Is there a bond in the 3dπg state of an electron and the charges 1.5 and 1.5?

An electron in ℝ³ has H = −½Δ − 1.5/r_A − 1.5/r_B in atomic units, with A and B fixed R apart. In ξ = (r_A+r_B)/R and η = (r_B−r_A)/R, the level that becomes 3d in the united atom, 3dπg, has axial angular momentum m = 1, no node in ξ and one node in η. With its energy E(R), does W = E + 2.25/R have a well, or dip under its limit at infinite R?

Bounds are rounded outwards (lower ones down, upper ones up), with R²E rounded down, distances after "good to" up and chords' coefficients to the nearest. The percentage and the limit on t come from the printed numbers, and are rounded down.

At large R, 3dπg becomes the antisymmetric pair of n = 2 parabolic states with n₁ = 0, n₂ = 0, at −9/32. There W ≈ −9/32 + 3/(4R) + 4/R³ (uncertified), which repels at long range through the charges 1.5 and 0.5 of the fragments.

With E = −2p²/R², 2r_Ar_B(H−E) is the sum of X = −∂(ξ²−1)∂ + 1/(ξ²−1) + p²(ξ²−1) − 3Rξ on ξ > 1 and Y = −∂(1−η²)∂ + 1/(1−η²) + p²(1−η²) on |η| < 1. X's lowest eigenvalue α and Y's second β grow with p and cancel at the level, so 3dπg lies above a trial energy exactly when α + β > 0 there. On Laguerre and Legendre series, X and Y are diagonal plus a sum of squares. Dropping the squares beyond a cut gives exact floors under α and β, and zeroing the coefficients beyond it gives ceilings. At R = 30, cuts at N Laguerre and L Legendre terms of the right parity give:
N | L | W ≥ | W ≤ | above −9/32?
2 | 2 | −0.7048 | −0.2020 | undecided
2 | 3 | −0.4288 | −0.2419 | undecided
2 | 4 | −0.2758 | −0.2542 | yes
2 | 5 | −0.2573 | −0.2560 | yes
2 | 6 | −0.2563 | −0.2561 | yes

By the virial theorem the product RE falls as R grows, with slope −⟨−½Δ⟩. So a floor under E at R keeps W ≥ −9/32 inwards as far as (RE + 2.25)/(−9/32). From R = 30:
E(30) ≥ −0.332, so RW ≥ 30×(−0.332) + 2.25 = −7.71, good to 27.5.
E(27.5) ≥ −0.336, so RW ≥ 27.5×(−0.336) + 2.25 = −6.99, good to 24.9.
E(24.9) ≥ −0.342, so RW ≥ 24.9×(−0.342) + 2.25 = −6.2658, good to 22.3.
E(22.3) ≥ −0.349, so RW ≥ 22.3×(−0.349) + 2.25 = −5.5327, good to 19.7.
E(19.7) ≥ −0.358, so RW ≥ 19.7×(−0.358) + 2.25 = −4.8026, good to 17.1.
E(17.1) ≥ −0.369, so RW ≥ 17.1×(−0.369) + 2.25 = −4.0599, good to 14.5.
E(14.5) ≥ −0.384, so RW ≥ 14.5×(−0.384) + 2.25 = −3.318, good to 11.8.
E(11.8) ≥ −0.406, so RW ≥ 11.8×(−0.406) + 2.25 = −2.5408, good to 9.1.
E(9.1) ≥ −0.437, so RW ≥ 9.1×(−0.437) + 2.25 = −1.7267, good to 6.2.
E(6.2) ≥ −0.48, so RW ≥ 6.2×(−0.48) + 2.25 = −0.726, good to 2.6.
E(2.6) ≥ −0.52, so RW ≥ 2.6×(−0.52) + 2.25 = 0.898, which isn't negative.
These 11 steps (30 ms) prove W ≥ −9/32 for all R ≤ 30. They exclude neither a well above −9/32 nor one beyond 30. The 0.75/R alone would allow steps of 0.75/(9/32) ≈ 2.67; the first is 2.5, and the shortest but the last 2.5.

As the lowest level of its symmetry, 3dπg also has a concave R²E, since in lengths scaled by R it is the minimum of expectation values that are linear in R. So its chords are floors, and 5 of them (with coefficients shown rounded) do the same work:
0 to 2: R²E from 0 to −2.07, so W ≥ 1.215/R ≥ 0.60750
2 to 5: R²E from −2.07 to −12.47, so W ≥ 4.86333/R² − 1.21667/R ≥ −0.04880
5 to 10: R²E from −12.47 to −42.51, so W ≥ 17.57/R² − 3.758/R ≥ −0.20095
10 to 20: R²E from −42.51 to −142.39, so W ≥ 57.37/R² − 7.738/R ≥ −0.26093
20 to 30: R²E from −142.39 to −298.03, so W ≥ 168.89/R² − 13.314/R ≥ −0.26240

At R = 30, E ≤ −0.33114 lies at least 0.0498 under −9/32, which is at least 66.4% of the repulsion 2.25/30. Multiplying both charges by t and dividing R by t multiplies E by t² and the repulsion by t³, so 3dπg would dip under its limit for t < 0.664.